A rotor, row by row in Fourier space

(a) A particle on a ring has H = p² + V on 2π-periodic functions, with p = −i d/dθ and V = −2 cos θ − (1/2) cos 2θ. Enclose its lowest energy E₀.
(b) As in (a), with V = −2 cos θ − 2 cos 2θ.

Bounds are rounded outwards (lower ones down, upper ones up). Gaps and percentages come from the rounded numbers as printed.

(a) On e^(inθ), H has the diagonal dₙ = n², with −1 at distance 1 and −1/4 at distance 2. For weights wₙ > 0, 2|ab| ≤ ta² + b²/t with t = wₘ/wₙ on each link shows that H ≥ E if (dₙ − E)wₙ ≥ Σ|Hₙₘ|wₘ, summed over m ≠ n, in every row. Start from w = 1 and raise the weights to the least integers that work.

For E = −3/2 the weights are 2, 3, 2 at n = −1, …, 1, and by symmetry half the rows suffice:
  n = 0: (3/2)·3 = 9/2 ≥ (2 + 2) + (1/4)(1 + 1) = 9/2
  n = 1: (5/2)·2 = 5 ≥ (3 + 1) + (1/4)(2 + 1) = 19/4
Further out w = 1, the left side is at least 11/2 and the right at most 4. So E₀ ≥ −3/2 = −1.5.

For E = −13/10 the weights are 2, 6, 10, 6, 2 at n = −2, …, 2, and by symmetry half the rows suffice:
  n = 0: (13/10)·10 = 13 ≥ (6 + 6) + (1/4)(2 + 2) = 13
  n = 1: (23/10)·6 = 69/5 ≥ (10 + 2) + (1/4)(6 + 1) = 55/4
  n = 2: (53/10)·2 = 53/5 ≥ (6 + 1) + (1/4)(10 + 1) = 39/4
Further out w = 1, the left side is at least 103/10 and the right at most 19/4. So E₀ ≥ −13/10 = −1.3.

The amplitudes 1, 4, 7, 4, 1 from n = −2 give E₀ ≤ [4 + 16 + 16 + 4 − 2(4 + 28 + 28 + 4) − (1/2)(7 + 16 + 7)]/(1 + 16 + 49 + 16 + 1) = −103/83 < −1.240.

So −1.300 ≤ E₀ ≤ −1.240, a gap of 4.8% of the zero-point energy (1.25). Numerically (uncertified) E₀ ≈ −1.2534. On the same scale the lower bounds −1.500 and −1.300 miss it by 20% and 3.7%, and the upper by 1.1%.

(b) On e^(inθ), H has the diagonal dₙ = n², with −1 at distance 1 and −1 at distance 2.

For E = −7/3 the weights are 2, 4, 6, 4, 2 at n = −2, …, 2, and by symmetry half the rows suffice:
  n = 0: (7/3)·6 = 14 ≥ (4 + 4) + (2 + 2) = 12
  n = 1: (10/3)·4 = 40/3 ≥ (6 + 2) + (4 + 1) = 13
  n = 2: (19/3)·2 = 38/3 ≥ (4 + 1) + (6 + 1) = 12
Further out w = 1, the left side is at least 34/3 and the right at most 8. So E₀ ≥ −7/3 > −2.334.

For E = −33/16 the weights are 3, 8, 18, 26, 18, 8, 3 at n = −3, …, 3, and by symmetry half the rows suffice:
  n = 0: (33/16)·26 = 429/8 ≥ (18 + 18) + (8 + 8) = 52
  n = 1: (49/16)·18 = 441/8 ≥ (26 + 8) + (18 + 3) = 55
  n = 2: (97/16)·8 = 97/2 ≥ (18 + 3) + (26 + 1) = 48
  n = 3: (177/16)·3 = 531/16 ≥ (8 + 1) + (18 + 1) = 28
Further out w = 1, the left side is at least 289/16 and the right at most 13. So E₀ ≥ −33/16 > −2.063.

The amplitudes 1, 3, 7, 10, 7, 3, 1 from n = −3 give E₀ ≤ [9 + 36 + 49 + 49 + 36 + 9 − 2(3 + 21 + 70 + 70 + 21 + 3) − 2(7 + 30 + 49 + 30 + 7)]/(1 + 9 + 49 + 100 + 49 + 9 + 1) = −217/109 < −1.990.

So −2.063 ≤ E₀ ≤ −1.990, a gap of 3.7% of the zero-point energy (2.00). Numerically (uncertified) E₀ ≈ −2.0000. On the same scale the lower bounds −2.334 and −2.063 miss it by 17% and 3.2%, and the upper by 0.50%.